A two-dimensional donor in a lens-shaped cavity and an electric field

Hard parabolas keep an electron to r + z < 3 and r − z < 8, with H = −½∇² − 1/r − 0.05z, in effective atomic units. Enclose E, the lowest level that is odd in y, in the continuum (y, z) plane.

Bounds are rounded outwards (lower ones down, upper ones up), as are the least and greatest ratios before they are added. Gaps come from the printed numbers.

The cavity runs from z = −4 to 1.5, so the free atom gives E ≥ −2/9 − 0.075.

With ξ = r + z, η = r − z and ψ = y f(ξ)g(η), r(H − ε)ψ/ψ = α(ξ) + β(η) − 1, where
  αf = −ξf″ − 1.5f′ + (−0.0125ξ² − ½εξ)f,
  βg = −ηg″ − 1.5g′ + (0.0125η² − ½εη)g.
For positive f and g that vanish at the wall, min α + min β ≥ 1 proves E ≥ ε, and max α + max β ≤ 1 proves E ≤ ε, since (H − ε)ψ/ψ then has one sign (Barta). Put ξ = 3t in f and η = 8t in g, with derivatives in t from now on. When a quotient's numerator and denominator are expanded in t^j(1 − t)^(n − j), it is a weighted mean of the ratios of their coefficients.

At ε = 0.12:
  αf = −(1/3)t f″ − 0.5f′ − (0.18t + 0.1125t²)f, and a finite α needs f″(1) = −(3/2)f′(1),
  f = (1 − t)(59 − 30t + 3t²) = 59 − 89t + 33t² − 3t³,
  α = (44.5 − 21.12t − 1.2375t² + 2.835t³ − 0.3375t⁴)/(59 − 30t + 3t²),
  with ratios 44.5/59 ≈ 0.7542, 156.88/206 ≈ 0.7616, 202.4025/267 ≈ 0.7581, 115/152 ≈ 0.7566, 24.64/32 ≈ 0.7700.
  βg = −0.125t g″ − 0.1875g′ − (0.48t − 0.8t²)g, and a finite β needs g″(1) = −(3/2)g′(1),
  g = (1 − t)(17 − 7t − 10t² + 11t³ − 3t⁴) = 17 − 24t − 3t² + 21t³ − 14t⁴ + 3t⁵,
  β = (4.5 − 1.785t − 4.2275t² + 9.5125t³ − 13.28t⁴ + 10.24t⁵ − 2.4t⁶)/(17 − 7t − 10t² + 11t³ − 3t⁴),
  with ratios 4.5/17 ≈ 0.2647, 25.215/95 ≈ 0.2654, 54.3475/210 ≈ 0.2588, 64.7525/241 ≈ 0.2687, 39.5425/155 ≈ 0.2551, 13.3825/54 ≈ 0.2478, 2.56/8 ≈ 0.3200.
Since 0.754 + 0.247 > 1, E ≥ 0.12.

At ε = 0.15:
  αf = −(1/3)t f″ − 0.5f′ − (0.225t + 0.1125t²)f,
  f = (1 − t)(22 − 11t + t²) = 22 − 33t + 12t² − t³,
  α = (16.5 − 8.45t + 1.0125t³ − 0.1125t⁴)/(22 − 11t + t²),
  with ratios 16.5/22 ≈ 0.7500, 57.55/77 ≈ 0.7474, 73.65/100 ≈ 0.7365, 41.6625/57 ≈ 0.7309, 8.95/12 ≈ 0.7458.
  βg = −0.125t g″ − 0.1875g′ − (0.6t − 0.8t²)g,
  g = (1 − t)(16 − 5t − 10t² + 9t³ − 2t⁴) = 16 − 21t − 5t² + 19t³ − 11t⁴ + 2t⁵,
  β = (3.9375 − 2.5375t − 2.075t² + 8.875t³ − 13.4t⁴ + 8.4t⁵ − 1.6t⁶)/(16 − 5t − 10t² + 9t³ − 2t⁴),
  with ratios 3.9375/16 ≈ 0.2461, 21.0875/91 ≈ 0.2317, 44.3/205 ≈ 0.2161, 53.95/239 ≈ 0.2257, 34.4625/155 ≈ 0.2223, 10.8625/54 ≈ 0.2012, 1.6/8 ≈ 0.2000.
Since 0.750 + 0.247 < 1, E ≤ 0.15.

Polynomials fitted to flatten α and β do better, and are checked exactly. Numerical solutions guide the fits and each ε. The ranges are taken at ε ≈ E, and gaps are relative to the rise 0.356 above the free level. Degree 2 gave no enclosure.
degree | range of α | range of β | lower | upper | relative gap | seconds
3 | 0.0074 | 0.14 | 0.10 | 0.30 | 0.56 | 0.2
4 | 0.0036 | 0.048 | 0.119 | 0.154 | 0.098 | 0.1
6 | 4.1e-6 | 0.0012 | 0.13332 | 0.13411 | 0.0022 | 0.1
8 | 3.2e-8 | 8.9e-6 | 0.1337218 | 0.1337277 | 1.7e-5 | 0.2
11 | 2.2e-12 | 8.8e-9 | 0.1337247365 | 0.1337247423 | 1.6e-8 | 0.2
α and β approach the separation constants 0.7519 and 0.2481 (uncertified).

Varying the coefficient of z:
coefficient of z | lower | upper
0.05 | 0.02341 | 0.02342
0 | 0.08156 | 0.08157
−0.05 | 0.13372 | 0.13373
−0.1 | 0.18023 | 0.18024
E is concave in that coefficient, so at −0.05 the chords give −1.05 ≤ ⟨z⟩ ≤ −0.93.